A wire network of seven cells at flux 3/8 per square

1 1 2 3 · ·
4 5 5 6 7 7

Equal digits mark the unit squares of one cell, and thin wires follow the cells' outlines. With f = 3/8 flux quanta per square, bound the lowest eigenvalue λ of (−i d/ds − a)², where a is the vector potential along a wire and junctions are Kirchhoff. In a superconductor, λ sets the Little–Parks shift of Tc.

Bounds are rounded outwards (lower ones down, upper ones up). Percentages come from the printed bounds.

From the picture's lower left corner, the junctions are at A(2, 2), B(3, 2), C(0, 1), D(1, 1), E(2, 1), F(3, 1), G(4, 1), H(1, 0), I(3, 0), J(4, 0). A ring of length P whose flux is δ from an integer costs at least (2πδ/P)². Share out each wire's kinetic energy among rings:

cells enclosed | wires | P | flux | level | share | share×level ≥
1 | AC AE CD DE | 6 | 3/4 | π²/144 | 1/6 | 0.0114
4 | CD CH DH | 4 | 3/8 | 9π²/256 | 1/6 | 0.0578
7 | GJ GJ′ | 6 | 3/4 | π²/144 | 1/2 | 0.0342
1, 5 | AC AE CD DH EF FI HI | 10 | 3/2 | π²/100 | 1/3 | 0.0328
2, 3 | AB AE BG EF FG | 6 | 3/4 | π²/144 | 1/6 | 0.0114
1, 2, 3 | AB AC BG CD DE EF FG | 10 | 3/2 | π²/100 | 1/6 | 0.0164
1, 2, 4 | AB AC BF CH DE DH EF | 10 | 3/2 | π²/100 | 1/6 | 0.0164
2, 5, 6 | AB AE BF DE DH FG GJ HI IJ | 10 | 3/2 | π²/100 | 1/3 | 0.0328
3, 6, 7 | BF BG FI GJ′ IJ | 10 | 3/2 | π²/100 | 1/2 | 0.0493
4, 5, 6 | CD CH DE EF FG GJ HI IJ | 10 | 3/2 | π²/100 | 1/6 | 0.0164
1, 2, 3, 4, 5 | AB AC BG CH FG FI HI | 12 | 21/8 | π²/256 | 1/6 | 0.0064

No wire's shares may exceed 1 in all, and each wire collects share×level from every ring through it. The phase θ is for later.

wire | cells beside it | ℓ | θ = 2πf∫x dy | share used | cost per probability
AB | 2 | 1 | 0 | 1 | 0.0114 + 0.0164 + 0.0164 + 0.0328 + 0.0064 = 0.0834
AC | 1 | 3 | 0 | 1 | 0.0114 + 0.0328 + 0.0164 + 0.0164 + 0.0064 = 0.0834
AE | 1, 2 | 1 | −3π/2 | 1 | 0.0114 + 0.0328 + 0.0114 + 0.0328 = 0.0884
BF | 2, 3 | 1 | −9π/4 | 1 | 0.0164 + 0.0328 + 0.0493 = 0.0985
BG | 3 | 2 | −3π | 1 | 0.0114 + 0.0164 + 0.0493 + 0.0064 = 0.0835
CD | 1, 4 | 1 | 0 | 1 | 0.0114 + 0.0578 + 0.0328 + 0.0164 + 0.0164 = 0.1348
CH | 4 | 2 | 0 | 2/3 | 0.0578 + 0.0164 + 0.0164 + 0.0064 = 0.0970
DE | 1, 5 | 1 | 0 | 1 | 0.0114 + 0.0164 + 0.0164 + 0.0328 + 0.0164 = 0.0934
DH | 4, 5 | 1 | −3π/4 | 1 | 0.0578 + 0.0328 + 0.0164 + 0.0328 = 0.1398
EF | 2, 5 | 1 | 0 | 1 | 0.0328 + 0.0114 + 0.0164 + 0.0164 + 0.0164 = 0.0934
FG | 3, 6 | 1 | 0 | 1 | 0.0114 + 0.0164 + 0.0328 + 0.0164 + 0.0064 = 0.0834
FI | 5, 6 | 1 | −9π/4 | 1 | 0.0328 + 0.0493 + 0.0064 = 0.0885
GJ | 6, 7 | 1 | −3π | 1 | 0.0342 + 0.0328 + 0.0164 = 0.0834
GJ′ | 7 | 5 | −9π/2 | 1 | 0.0342 + 0.0493 = 0.0835
HI | 5 | 2 | 0 | 1 | 0.0328 + 0.0328 + 0.0164 + 0.0064 = 0.0884
IJ | 6 | 1 | 0 | 1 | 0.0328 + 0.0493 + 0.0164 = 0.0985

The cheapest wire bounds the whole, so λ ≥ 0.0834, set by AB, AC, FG and GJ. From above, London's trial state has constant modulus. If its phase winds (1, 0, 1, 0, 1, 0, 1) times around the cells, its loop currents 2πj obey Kirchhoff's equations, with lengths as resistances and winding − flux as the source:

6j₁ − j₂ − j₄ − j₅ = 1 − 3/4
−j₁ + 4j₂ − j₃ − j₅ = −3/8
−j₂ + 4j₃ − j₆ = 1 − 3/8
−j₁ + 4j₄ − j₅ = −3/8
−j₁ − j₂ − j₄ + 6j₅ − j₆ = 1 − 3/4
−j₃ − j₅ + 4j₆ − j₇ = −3/8
−j₆ + 6j₇ = 1 − 3/4

Thus j ≈ (0.0212, −0.0522, 0.1309, −0.0849, 0.0142, −0.0491, 0.0335), and Σj×(right side) ≈ 0.16886. Times 4π², over the total length 25, this gives λ ≤ 0.2667. The windings (1, 0, 0, 0, 1, 0, 1) give the next-lowest value, 0.3165.

Solving on each wire gives an exact count. The levels below k² number Σ⌊kℓ/π⌋ plus the negative pivots of the Hermitian matrix with diagonal Σ cot kℓ and off-diagonals −Σexp(iθ)/sin kℓ.

Here every kℓ is below π, so only the pivots count.

k | pivots, A to J | count
0.4293 | 4.66, 3.99, 3.03, 4.65, 3.46, 6.07, 3.58, 2.10, 3.03, 0.0032 | 0
0.4294 | 4.66, 3.99, 3.03, 4.65, 3.46, 6.07, 3.58, 2.10, 3.03, −6.1×10⁻⁵ | 1

The count gives 0.184298 ≤ λ ≤ 0.184385. The rings reach 45% of that upper bound, and London's exceeds it by 45%.

The three methods at this and other fields:

flux f | rings' bound, best shares | λ | London's bound | windings
1/20 | 0.0155 | 0.0260 to 0.0261 | 0.0264 | (0, 0, 0, 0, 0, 0, 0)
1/10 | 0.0562 | 0.0973 to 0.0974 | 0.106 | (0, 0, 0, 0, 0, 0, 0)
1/5 | 0.0870 | 0.220 to 0.221 | 0.247 | (0, 0, 0, 0, 1, 0, 0)
3/10 | 0.103 | 0.213 to 0.214 | 0.247 | (1, 0, 0, 0, 1, 0, 1)
3/8 | 0.0845 | 0.184298 to 0.184385 | 0.267 | (1, 0, 1, 0, 1, 0, 1)
2/5 | 0.0544 | 0.175 to 0.176 | 0.267 | (1, 0, 1, 0, 1, 0, 1)
1/2 | 0.0902 | 0.164 to 0.165 | 0.331 | (1, 0, 1, 1, 1, 0, 1)